The hyperfine ground state of a quantum dot with 106 nuclei

A spin 1/2, S₁, has H = Σ A S₁·I (model values, MHz) with 4 × ⁷⁵As (I = 3/2, A = 60), 4 × ⁷⁵As (I = 3/2, A = 8), 24 × ¹¹⁵In (I = 9/2, A = 4), 24 × ¹¹⁵In (I = 9/2, A = 3) and 50 × ⁷⁵As (I = 3/2, A = 2). Bound the lowest energy E₀.

Bounds are rounded outwards (lower ones down, upper ones up), term by term in the sums for δ and for the coupled state. Errors come from the printed bounds.

E₀ is at least the sum of the minima of H's parts, and for spins a ≤ b a dot product lies between −a(b+1) and ab. Nucleus by nucleus, E₀ ≥ −4×60×(1/2)×(3/2 + 1) − 4×8×(1/2)×(3/2 + 1) − 24×4×(1/2)×(9/2 + 1) − 24×3×(1/2)×(9/2 + 1) − 50×2×(1/2)×(3/2 + 1) = −927.

Call the groups' total spins S₂ to S₆. A star of bonds has no sign problem, so by Perron–Frobenius the ground state has each at its largest size, K = 4×3/2 = 6 for S₂, 4×3/2 = 6 for S₃, 24×9/2 = 108 for S₄, 24×9/2 = 108 for S₅ and 50×3/2 = 75 for S₆. Lieb–Mattis gives its total spin, S = |6 + 6 + 108 + 108 + 75 − 1/2| = 605/2. The collinear state gives E₀ ≤ −(1/2)×(60×6 + 8×6 + 4×108 + 3×108 + 2×75) = −657, and group by group E₀ ≥ −60×(1/2)×(6 + 1) − 8×(1/2)×(6 + 1) − 4×(1/2)×(108 + 1) − 3×(1/2)×(108 + 1) − 2×(1/2)×(75 + 1) = −695.5.

Slice the couplings into nested layers, each with one coupling to a sum of spins S(…):
  52 S₁·S₂ ≥ −52×(1/2)×(6 + 1) = −182
  4 S₁·S(2,3) ≥ −4×(1/2)×(12 + 1) = −26
  S₁·S(2,3,4) ≥ −1×(1/2)×(120 + 1) = −60.5
  S₁·S(2,3,4,5) ≥ −1×(1/2)×(228 + 1) = −114.5
  2 S₁·S(2…6) ≥ −2×(1/2)×(303 + 1) = −304
So E₀ ≥ −687.

For spin 1/2 and A > 0 the ground state has every group up and the central spin down, mixed with single flip-flops. Its energy is −ΣAK/2 − δ, where the secular equation reads δ = Σ A²K/(2ΣAK + 2δ − A). Here 2ΣAK = 2628 and A²K = 60²×6 = 21600, 8²×6 = 384, 4²×108 = 1728, 3²×108 = 972, 2²×75 = 300. The right side falls with δ, so upper and lower bounds alternate, starting from half the largest A:
  δ ≤ 30 gives δ ≥ 21600/2628 + 384/2680 + 1728/2684 + 972/2685 + 300/2686 ≥ 8.219 + 0.143 + 0.643 + 0.362 + 0.111 = 9.478
  δ ≥ 9.478 gives δ ≤ 21600/2586.956 + 384/2638.956 + 1728/2642.956 + 972/2643.956 + 300/2644.956 ≤ 8.35 + 0.146 + 0.654 + 0.368 + 0.114 = 9.632
  δ ≤ 9.632 gives δ ≥ 21600/2587.264 + 384/2639.264 + 1728/2643.264 + 972/2644.264 + 300/2645.264 ≥ 8.3485 + 0.1454 + 0.6537 + 0.3675 + 0.1134 = 9.6285
  δ ≥ 9.6285 gives δ ≤ 21600/2587.257 + 384/2639.257 + 1728/2643.257 + 972/2644.257 + 300/2645.257 ≤ 8.3487 + 0.1455 + 0.6538 + 0.3676 + 0.1135 = 9.6291
So E₀ ≥ −(2628/4 + 9.6291) = −666.6291, and E₀ ≤ −666.6285.

From above, couple spins of sizes a and b to c (a ⊗ b → c), step by step. In a coupled state Sᵢ acts as gᵢS(X) (projection theorem), with g = 1 at first. Joining X to Y adds the energy G times the product S(X)·S(Y), where G = Σ A gᵢgⱼ over the bonds between them:
  Align S(2,3,4,5) to 228: g = 1/38 for spin 6 and 9/19 for spin 108.
  S₁ with S(2,3,4,5), 1/2 ⊗ 228 → 455/2: product (51983.75 − 0.75 − 52212)/2 = −114.5, G = 60×(1/38) + 8×(1/38) + 4×(9/19) + 3×(9/19) = 97/19, energy −22213/38; g scales by (0.75 − 114.5)/51983.75 = −1/457 and 458/457.
  S(1…5) with S₆, 455/2 ⊗ 75 → 605/2: product (91808.75 − 51983.75 − 5700)/2 = 17062.5, G = 2×(−1/457) = −2/457, energy < −74.67.
So E₀ ≤ −22213/38 − 74.67 < −659.22, with S = 605/2.

Diagonalizing 6 states certifies −666.6289 ≤ E₀ ≤ −666.6288 MHz. Measured from the upper end, and relative to the 9.6288 that it gains below the collinear state, the errors are 2704% for nuclei, 300% for groups, 212% for layers, <0.01% for δ's lower bound on E₀ and 77% for the coupled state. At total Sᶻ = 605/2, ⟨Sᶻ⟩ ≈ −0.493 for S₁, 5.994 for S₂, 6.000 for S₃, 108.000 for S₄, 108.000 for S₅ and 75.000 for S₆, which add up to it apart from rounding.